Rydberg blockade on a 10-site fragment of the simple cubic lattice, at detuning Δ = −1

Among 10 atoms, the blockaded pairs are 1–2, 1–3, 2–5, 3–5, 4–5, 4–6, 4–8, 5–7, 5–9, 6–7, 7–10, 8–9, 9–10. No such pair may be doubly excited. In units of half the Rabi frequency, H = −Σ σˣᵢ − Δk on the allowed configurations, where k counts excited atoms and Δ = −1. Bound the lowest energy E₀.

Bounds, including those on Hψ/ψ, ⟨k⟩ and the cliques' levels, are rounded outwards (lower ones down, upper ones up). Widths come from the printed bounds.

Keeping the blockade only inside the cliques {1,3}, {2,5}, {4,6}, {7,10}, {8,9} enlarges the space, which can only lower the energy. Each clique is then a superatom whose drive grows as √size, with lowest level −(−1 + √(1 + 4×2))/2 = −1, so E₀ ≥ −5×1 = −5.

Off-diagonal elements are ≤ 0, so E₀ ≥ min Hψ/ψ for any ψ > 0 (Barta). The N(k) configurations with k excitations leave at most F(k) atoms free to be excited. Take ψ = 0.5ᵏ. Then Hψ/ψ (last column) is lowest for an excited set that leaves the most free:
k | N | such a set | its free atoms | F | −k/0.5 + k − 0.5F ≥
0 | 1 | {} | {1…10} | 10 | −5
1 | 10 | {1} | {4…10} | 7 | −4.5
2 | 32 | {2,3} | {4,6…10} | 6 | −5
3 | 41 | {6,8,10} | {1,2,3,5} | 4 | −5
4 | 19 | {1,5,6,8} | {10} | 1 | −4.5
5 | 3 | {1,5,6,8,10} | {} | 0 | −5
So this ψ gives E₀ ≥ −5.00. From above, ψ = 0.45ᵏ weights the rows by N×0.2025ᵏ ≈ 1, 2.03, 1.31, 0.340, 0.0319, 0.00102. The unrounded weights give ⟨k⟩ ≥ 1.232, so E₀ ≤ −(−1 + 2/0.45)⟨k⟩ ≤ −4.24.

Now let ψ be any function of k. Barta gives E₀ ≥ −4.82 if every ratio r(k) = ψ(k+1)/ψ(k) has F(k)r(k) ≤ 4.82 + k − k/r(k−1). Rounding each down:
  r(0) = 4.82/10 → 0.482
  r(1) = (4.82 + 1 − 1/0.482)/7 → 0.535
  r(2) = (4.82 + 2 − 2/0.535)/6 → 0.513
  r(3) = (4.82 + 3 − 3/0.513)/4 → 0.493
  r(4) = (4.82 + 4 − 4/0.493)/1 → 0.706
and finally 4.82 + 5 − 5/0.706 ≈ 2.7 ≥ 0. This is a tridiagonal eigenproblem with squared off-diagonals (k+1)F(k) = 10, 14, 18, 16, 5. Rayleigh's upper bound replaces F(k) by its mean (k+1)N(k+1)/N(k), giving 10, 2²×32/10 ≈ 12.8, 3²×41/32 ≈ 11.5, 4²×19/41 ≈ 7.41, 5²×3/19 ≈ 3.95.

Barta's and Rayleigh's bounds, each optimized separately, with parameters counted after symmetry and widths relative to the 4.2827 that driving provably gains:
  ψ(k), from the two tridiagonal eigenvalues (5 parameters): [−4.8108, −4.2494], 13%
  a factor per excited atom (5 parameters): [−5.0000, −4.2712], 17%
  × a function of k (9 parameters): [−4.6130, −4.2743], 7.9%
  × a factor per free atom (14 parameters): [−4.3173, −4.2824], 0.81%
  × second-neighbour pair factors (17 parameters): [−4.3012, −4.2825], 0.44%
  eigenvector (all 106 configurations): [−4.2828, −4.2827]

Eigenvectors also give E₀ ≥ −3.9841 at Δ = −1.25 and −4.6173 at −0.75. By concavity in Δ, the ground state's ⟨k⟩ lies between 4(4.2827 − 3.9841) = 1.1944 and 4(4.6173 − 4.2827) = 1.3384.